Quenched free energy of a disordered directed polymer on three lanes

A directed path runs along three lanes, and at each step stays, with weight x, or moves to an adjacent lane. It then gains the weight u, v or w of the lane it is in. Steps are independently of type A with (u, w) = (5, 1) or B with (u, w) = (1, 5), equally likely, and x = 3 and v = 1 throughout. Bound γ = lim ⟨ln Z⟩/N = −βf per step.

Bounds are rounded outwards (lower ones down, upper ones up), as are the least and greatest ratios below. Gaps come from the printed numbers.

The state is the lane. From the old state (row) to the new (column), the transfer matrices are A = [15 1 0; 5 3 1; 0 1 3] and B = [3 1 0; 1 3 5; 0 1 15].

By Jensen, averaging Z itself bounds γ from above: (1/2)A + (1/2)B = [9 1 0; 3 3 3; 0 1 9] has the characteristic polynomial λ³ − 21λ² + 129λ − 189 and top eigenvalue 6 + √15 ≈ 9.8730, so γ ≤ 2.2899. Multiplying each type's matrix by some c > 0 only adds ⟨ln c⟩ to γ, but can improve this annealed bound (Morita). Here that gains nothing. Such weights on runs of 2, 3 and 4 steps give 2.2408, 2.2254 and 2.2168. From below, ln Z is convex in the entries' logarithms, so each entry may be replaced by its geometric mean: [6.70820 1 0; 2.23607 3 2.23607; 0 1 6.70820] has eigenvalue 7.6665, and γ ≥ 2.0368.

End the product of matrices with the column e = (1, 4, 1), which doesn't change γ. A step M after the k steps W multiplies Z by a weighted mean of the ratios of WMe's components to We's, whatever came earlier. So the mean logarithms of the least and greatest ratio bound γ.
k = 0: Ae = (19, 18, 7): 9/2 to 19; Be = (7, 18, 19): 9/2 to 19. So ln(9/2) ≤ γ ≤ ln 19, or 1.504 ≤ γ ≤ 2.945.
k = 1: AAe = (303, 156, 39): 39/7 to 303/19; ABe = (123, 108, 75): 6 to 75/7; BAe = (75, 108, 123): 6 to 75/7; BBe = (39, 156, 303): 39/7 to 303/19. So (1/2) ln(39/7) + (1/2) ln 6 ≤ γ ≤ (1/2) ln(303/19) + (1/2) ln(75/7), or 1.754 ≤ γ ≤ 2.571.
k = 2: AAAe = (4701, 2022, 273): 7 to 15.515; AABe = (1953, 1014, 333): 651/101 to 111/13; ABAe = (1233, 822, 477): 159/25 to 411/41; ABBe = (741, 966, 1065): 247/41 to 71/5; BAAe = (1065, 966, 741): 247/41 to 71/5; BABe = (477, 822, 1233): 159/25 to 411/41; BBAe = (333, 1014, 1953): 651/101 to 111/13; BBBe = (273, 2022, 4701): 7 to 15.515. The unrounded ratios give 1.863 ≤ γ ≤ 2.462.
k = 3: AAAAe = (72537, 29844, 2841): 947/91 to 15.431; AAABe = (30309, 13140, 2013): 6.447 to 671/91; AABAe = (19317, 9108, 2253): 751/111 to 9.891; AABBe = (12081, 7668, 4161): 6.185 to 12.496; ABAAe = (16941, 8964, 3189): 6.685 to 13.740; ABABe = (7977, 6084, 4521): 6.469 to 9.478; ABBAe = (6009, 6660, 6873): 6.453 to 8.110; ABBBe = (6117, 12132, 16125): 8.255 to 1075/71; BAAAe = (16125, 12132, 6117): 8.255 to 1075/71; BAABe = (6873, 6660, 6009): 6.453 to 8.110; BABAe = (4521, 6084, 7977): 6.469 to 9.478; BABBe = (3189, 8964, 16941): 6.685 to 13.740; BBAAe = (4161, 7668, 12081): 6.185 to 12.496; BBABe = (2253, 9108, 19317): 751/111 to 9.891; BBBAe = (2013, 13140, 30309): 6.447 to 671/91; BBBBe = (2841, 29844, 72537): 947/91 to 15.431. The unrounded ratios give 1.960 ≤ γ ≤ 2.404.

Gaps are relative to the plain annealed bound's excess over the last row's midpoint, 0.0839.
k | sequences | γ ≥ | γ ≤ | gap | time
3 | 16 | 1.960 | 2.404 | 529% | <0.01 s
4 | 32 | 2.032 | 2.360 | 391% | <0.01 s
5 | 64 | 2.081 | 2.324 | 290% | <0.01 s
6 | 128 | 2.115 | 2.294 | 213% | <0.01 s
7 | 256 | 2.139 | 2.272 | 159% | <0.01 s
8 | 512 | 2.157 | 2.255 | 117% | <0.01 s
10 | 2,048 | 2.179 | 2.233 | 64% | 0.01 s
12 | 8,192 | 2.191 | 2.221 | 36% | 0.05 s
14 | 32,768 | 2.198 | 2.214 | 19% | 0.2 s
16 | 131,072 | 2.2018 | 2.2103 | 10% | 0.8 s
18 | 524,288 | 2.2037 | 2.2084 | 5.6% | 4 s

The periodic chain AB = [46 18 5; 18 15 30; 1 6 50] grows at 2.0553 per step, below γ. Long pure stretches, with eigenvalues 15.4057 and 15.4057, give 2.7347, above γ.